Density-matrix bounds for ClCF as the C–F bond stretches, (8e, 6o)

The model geometry is Cs, with these bond lengths in Å: C–F 1.29; C–Cl 1.74. Angle: Cl–C–F 107°. From there C–F is set to r = 1.1, 1.29, 1.5, 1.9, 2.2, 2.6 and 3.2 Å, the pieces moving rigidly. At each point H is the Coulomb Hamiltonian of 8 electrons in the 6 natural orbitals of a ¹A′ CASSCF/cc-pVDZ solution, with 12 inner orbitals (11 a′, 1 a″) kept full. This finite model is defined by its integrals in double precision, and its lower bounds say nothing about the continuum.

Orbitals at 1.29 Å (Cs labels; main atomic weights):
1 (a″): Cl 3pπ
2 (a′): on C; C 2s 72%, C 2p 19%
3 (a′): σ(C–F); F 2p 69%, C 2p 26%
4 (a″): F 2pπ
5 (a″): π*(C–F, C–Cl); C 2p 60%, F 2p 8%, non-valence 28%
6 (a′): σ*(C–F); C 2p 45%, F 2p 18%, non-valence 15%

E(r) is H's lowest singlet eigenvalue, in millihartree (mEh) from −596.711 hartree. The correlation energy will mean its depth below the restricted Hartree–Fock solution of H that is reached from Φ, the closed-shell determinant of these orbitals with most weight in that state. How do the lower bounds hold up along this path, and do MP2 or coupled cluster fall below them?

Energy bounds are rounded outwards (lower ones down, upper ones up), and MP2, CCSD and CCSD(T) energies towards E. The bounds' gaps, and the percentages that follow, come from the printed numbers.

⟨H⟩ is linear in the one- and two-electron density matrices (the moments), so its minimum under conditions that every state obeys is a lower bound, here certified in interval arithmetic. The minimizing moments are called the optimum. With annihilators a, occupations n = a†a and their total N, ⟨B†B⟩ ≥ 0 for any linear combination B of monomials aa (D), a†a† (Q) or a†a (G). For aaa (T1) or a†aa (T2), the three-electron terms cancel in ⟨B†B + BB†⟩ ≥ 0. The moments are spin-invariant, and obey the sum rules ⟨X(N − 8)⟩ = ⟨XS_z⟩ = 0 for X = 1 or a†a.

Full CI gives the trial state Ψ (¹A′), which is numerically exact, so the gaps below are the lower bounds' own slack.
r | natural occupations | weight of Φ | correlation energy | E ≤
1.1 Å | 2.00 2.00 1.99 1.98 0.02 0.01 | 0.98 | 54.4 | −13.122
1.29 Å | 2.00 2.00 1.98 1.98 0.03 0.03 | 0.97 | 64.6 | −64.772
1.5 Å | 2.00 2.00 1.97 1.96 0.04 0.03 | 0.96 | 74.7 | −44.795
1.9 Å | 2.00 1.96 1.95 1.86 0.15 0.08 | 0.89 | 96.4 | 23.139
2.2 Å | 2.00 1.95 1.94 1.71 0.30 0.11 | 0.81 | 124 | 59.149
2.6 Å | 2.00 1.99 1.94 1.40 0.60 0.06 | 0.68 | 178 | 81.278
3.2 Å | 2.00 2.00 1.94 1.14 0.86 0.06 | 0.56 | 242 | 88.411

Lower bounds, with each gap as a share of the correlation energy:
r | DQ | DQG | DQG+T1 | DQG+T1+T2
1.1 Å | −132.3 (219%) | −14.150 (1.9%) | −13.694 (1.1%) | −13.168 (0.085%)
1.29 Å | −216.5 (235%) | −66.402 (2.5%) | −65.808 (1.6%) | −64.931 (0.25%)
1.5 Å | −220.9 (236%) | −47.50 (3.6%) | −46.538 (2.3%) | −45.010 (0.29%)
1.9 Å | −193 (224%) | 18.92 (4.4%) | 20.90 (2.3%) | 23.037 (0.11%)
2.2 Å | −204 (212%) | 55.47 (3.0%) | 57.389 (1.4%) | 59.063 (0.069%)
2.6 Å | −204 (160%) | 79.12 (1.2%) | 80.341 (0.53%) | 81.243 (0.020%)
3.2 Å | −228 (131%) | 86.34 (0.86%) | 87.981 (0.18%) | 88.402 (0.0037%)
mean seconds | 0.07 | 0.1 | 0.3 | 1.0

Next is the DQG optimum, uncertified. An eigenvalue is the least value of a condition's mean square over B with coefficients of norm 1 (– if above −10⁻⁵).
r | DQG gap | largest difference from Ψ's occupations | T1 eigenvalue | T2 eigenvalue | gap closed by T1
1.1 Å | 1.028 | 0.0011 | −0.00069 | −0.0011 | 44%
1.29 Å | 1.630 | 0.0019 | −0.0013 | −0.0020 | 36%
1.5 Å | 2.705 | 0.0039 | −0.0024 | −0.0039 | 36%
1.9 Å | 4.219 | 0.016 | −0.0090 | −0.014 | 47%
2.2 Å | 3.679 | 0.021 | −0.014 | −0.017 | 52%
2.6 Å | 2.158 | 0.015 | −0.016 | −0.020 | 57%
3.2 Å | 2.071 | 0.021 | −0.019 | −0.024 | 79%

At 1.29 Å, Ψ has the leading weights |222200⟩ 0.975, |221111⟩ 0.011, |220202⟩ 0.0065 (digits are occupations of that point's natural orbitals, in order). The DQG optimum violates T2, for example on orbitals 3 [σ(C–F)], 4 [F 2pπ], 5 [π*(C–F, C–Cl)] and 6 [σ*(C–F)]. Take B₁ = a†₅↓a₆↑a₄↑ and B₂ = a†₄↓a₄↑a₃↑ (braces are anticommutators).
rounded mean of | Ψ | DQG
{B₁†, B₁} = n₄↑(1−n₅↓)n₆↑ + (1−n₄↑)n₅↓(1−n₆↑) = n₅↓ − n₄↑n₅↓ + n₄↑n₆↑ − n₅↓n₆↑ | 0.0131 | 0.0132
{B₂†, B₂} = n₃↑n₄↑(1−n₄↓) + (1−n₃↑)(1−n₄↑)n₄↓ | 0.0040 | 0.0036
{B₁†, B₂} = −[n₄↑ + (1−n₄↑)]a†₄↓a†₆↑a₅↓a₃↑ = −a†₄↓a†₆↑a₅↓a₃↑ | 0.0071 | 0.0074
In the last column the cross term's size exceeds the Cauchy–Schwarz limit √(0.0132×0.0036) = 0.0069. For B = B₁ − 2B₂, ⟨B†B + BB†⟩ = 0.0132 + 4×0.0036 − 4×0.0074 = −0.0020, against 0.0007 in Ψ. Alone, this 2×2 block gives E ≥ −66.305, closing 6.0% of the gap.

That optimum also violates T1, for example on orbitals 2 [on C], 3 [σ(C–F)], 5 [π*(C–F, C–Cl)] and 6 [σ*(C–F)]. Take B₁ = a₃↓a₃↑a₂↑, B₂ = a₅↓a₅↑a₂↑ and B₃ = a₆↓a₆↑a₂↑.
rounded mean of | Ψ | DQG
{B₁†, B₁} = n₂↑n₃↑n₃↓ + (1−n₂↑)(1−n₃↑)(1−n₃↓) = 1 − n₂↑ − n₃↑ − n₃↓ + n₂↑n₃↑ + n₂↑n₃↓ + n₃↑n₃↓ | 0.9814 | 0.9812
{B₂†, B₂} = n₂↑n₅↑n₅↓ + (1−n₂↑)(1−n₅↑)(1−n₅↓) | 0.0071 | 0.0072
{B₃†, B₃} = n₂↑n₆↑n₆↓ + (1−n₂↑)(1−n₆↑)(1−n₆↓) | 0.0075 | 0.0070
{B₁†, B₂} = [n₂↑ + (1−n₂↑)]a†₃↑a†₃↓a₅↓a₅↑ = a†₃↑a†₃↓a₅↓a₅↑ | −0.0079 | −0.0015
{B₁†, B₃} = [n₂↑ + (1−n₂↑)]a†₃↑a†₃↓a₆↓a₆↑ = a†₃↑a†₃↓a₆↓a₆↑ | −0.0803 | −0.0836
{B₂†, B₃} = [n₂↑ + (1−n₂↑)]a†₅↑a†₅↓a₆↓a₆↑ = a†₅↑a†₅↓a₆↓a₆↑ | 0.0021 | 0.0016
For B = B₁ − 2B₂ + 11B₃, the last column gives ⟨B†B + BB†⟩ = 0.9812 + 4×0.0072 + 121×0.0070 + 4×0.0015 − 22×0.0836 − 44×0.0016 = −0.0466, against 0.0899 in Ψ. Alone, this 3×3 block gives E ≥ −66.399, closing 0.2% of the gap.

At 1.9 Å, where the DQG gap is largest in mEh, Ψ has the leading weights |222200⟩ 0.891, |222020⟩ 0.046, |221111⟩ 0.030. The DQG optimum violates T1, for example on orbitals 2 [on C], 3 [F 2pπ], 4 [σ(C–F)], 5 [σ*(C–F)] and 6 [π*(C–F, C–Cl)]. Take B₁ = a₄↑a₃↑a₂↓, B₂ = a₆↑a₄↑a₂↓ and B₃ = a₆↑a₅↑a₂↓.
rounded mean of | Ψ | DQG
{B₁†, B₁} = n₂↓n₃↑n₄↑ + (1−n₂↓)(1−n₃↑)(1−n₄↑) = 1 − n₂↓ − n₃↑ − n₄↑ + n₂↓n₃↑ + n₂↓n₄↑ + n₃↑n₄↑ | 0.9008 | 0.9010
{B₂†, B₂} = n₂↓n₄↑n₆↑ + (1−n₂↓)(1−n₄↑)(1−n₆↑) | 0.0147 | 0.0187
{B₃†, B₃} = n₂↓n₅↑n₆↑ + (1−n₂↓)(1−n₅↑)(1−n₆↑) | 0.0108 | 0.0067
{B₁†, B₂} = −[n₂↓n₄↑ − (1−n₂↓)(1−n₄↑)]a†₃↑a₆↑ = (1 − n₂↓ − n₄↑)a†₃↑a₆↑ | 0.0163 | 0.0214
{B₁†, B₃} = [n₂↓ + (1−n₂↓)]a†₃↑a†₄↑a₆↑a₅↑ = a†₃↑a†₄↑a₆↑a₅↑ | 0.0744 | 0.0748
{B₂†, B₃} = [n₂↓n₆↑ − (1−n₂↓)(1−n₆↑)]a†₄↑a₅↑ = −(1 − n₂↓ − n₆↑)a†₄↑a₅↑ | 0.0085 | 0.0118
For B = B₁ + 4B₂ − 9B₃, the last column gives ⟨B†B + BB†⟩ = 0.9010 + 16×0.0187 + 81×0.0067 + 8×0.0214 − 18×0.0748 − 72×0.0118 = −0.2819, against 0.1900 in Ψ. Alone, this 3×3 block gives E ≥ 19.37, closing 11% of the gap.

That optimum also violates T2, for example on orbitals 2 [on C] and 4 [σ(C–F)]. For B = a†₂↓a₄↑a₂↑, {B†, B} = n₂↑(1−n₂↓)n₄↑ + (1−n₂↑)n₂↓(1−n₄↑) = n₂↓ − n₂↑n₂↓ + n₂↑n₄↑ − n₂↓n₄↑ has the mean 0.0001 in Ψ, but −0.0017 in that optimum. Alone, this inequality gives E ≥ 19.07, closing 3.6% of the gap.

At 3.2 Å, Ψ has the leading weights |222200⟩ 0.555, |222020⟩ 0.415, |220202⟩ 0.016. The DQG optimum violates T2, for example on orbitals 3 [on C], 4 [σ(C–F)] and 5 [σ*(C–F)]. Take B₁ = a†₃↓a₄↓a₃↑ and B₂ = a†₃↓a₅↓a₃↑.
rounded mean of | Ψ | DQG
{B₁†, B₁} = n₃↑(1−n₃↓)n₄↓ + (1−n₃↑)n₃↓(1−n₄↓) = n₃↓ − n₃↑n₃↓ + n₃↑n₄↓ − n₃↓n₄↓ | 0.000 | 0.001
{B₂†, B₂} = n₃↑(1−n₃↓)n₅↓ + (1−n₃↑)n₃↓(1−n₅↓) | 0.000 | 0.000
{B₁†, B₂} = [n₃↑(1−n₃↓) − (1−n₃↑)n₃↓]a†₄↓a₅↓ = (n₃↑ − n₃↓)a†₄↓a₅↓ | 0.000 | 0.011
In the last column B₂ has a mean square of about zero, which by Cauchy–Schwarz leaves no room for such a cross term. For B = B₁ − B₂, ⟨B†B + BB†⟩ = 0.001 + 0.000 − 2×0.011 = −0.021, against 0.000 in Ψ. Alone, this 2×2 block, the better of two tried, gives E ≥ 87.807, closing 71% of the gap.

MP2, CCSD (iterated from the CISD amplitudes) and CCSD(T) are floating-point values for the same H, on the restricted Hartree–Fock solution that Φ relaxes to. A value below a lower bound is marked with the first rung that shows it. Unmarked values lie above E.
r | HOMO–LUMO gap (hartree) | MP2 | CCSD | CCSD(T)
1.1 Å | 1.03 | −5.1 | −12.68 | −13.018
1.29 Å | 1.01 | −55.5 | −63.87 | −64.589
1.5 Å | 0.97 | −34.0 | −42.84 | −44.50
1.9 Å | 0.55 | 56.8 | 32.4 | 26.9
2.2 Å | 0.45 | 109.4 | 67.9 | 63.5
2.6 Å | 0.32 | 155.0 | 82.29 | 80.67 < DQG+T1+T2
3.2 Å | 0.21 | 159.0 | 88.69 | 86.51 < DQG+T1
CCSD(T) is below this H's exact energy at 2.6 Å and 3.2 Å, at 3.2 Å by at least 88.402 − 86.51 = 1.892 mEh (0.78% of the correlation energy).

One point's lower bound and another's upper bound enclose E(3.2 Å) − E(1.29 Å), which the trial energies put at 153.183.
conditions | at least | at most | width over that
DQG | 86.34 − (−64.772) = 151.112 | 88.411 − (−66.402) = 154.813 | 2.4%
DQG+T1 | 87.981 − (−64.772) = 152.753 | 88.411 − (−65.808) = 154.219 | 0.96%
DQG+T1+T2 | 88.402 − (−64.772) = 153.174 | 88.411 − (−64.931) = 153.342 | 0.11%
DQG proves that 1.29 Å is the lowest of these points in this orbital space, whereas DQ cannot rule out 1.1 Å, 1.5 Å, 1.9 Å, 2.2 Å, 2.6 Å or 3.2 Å.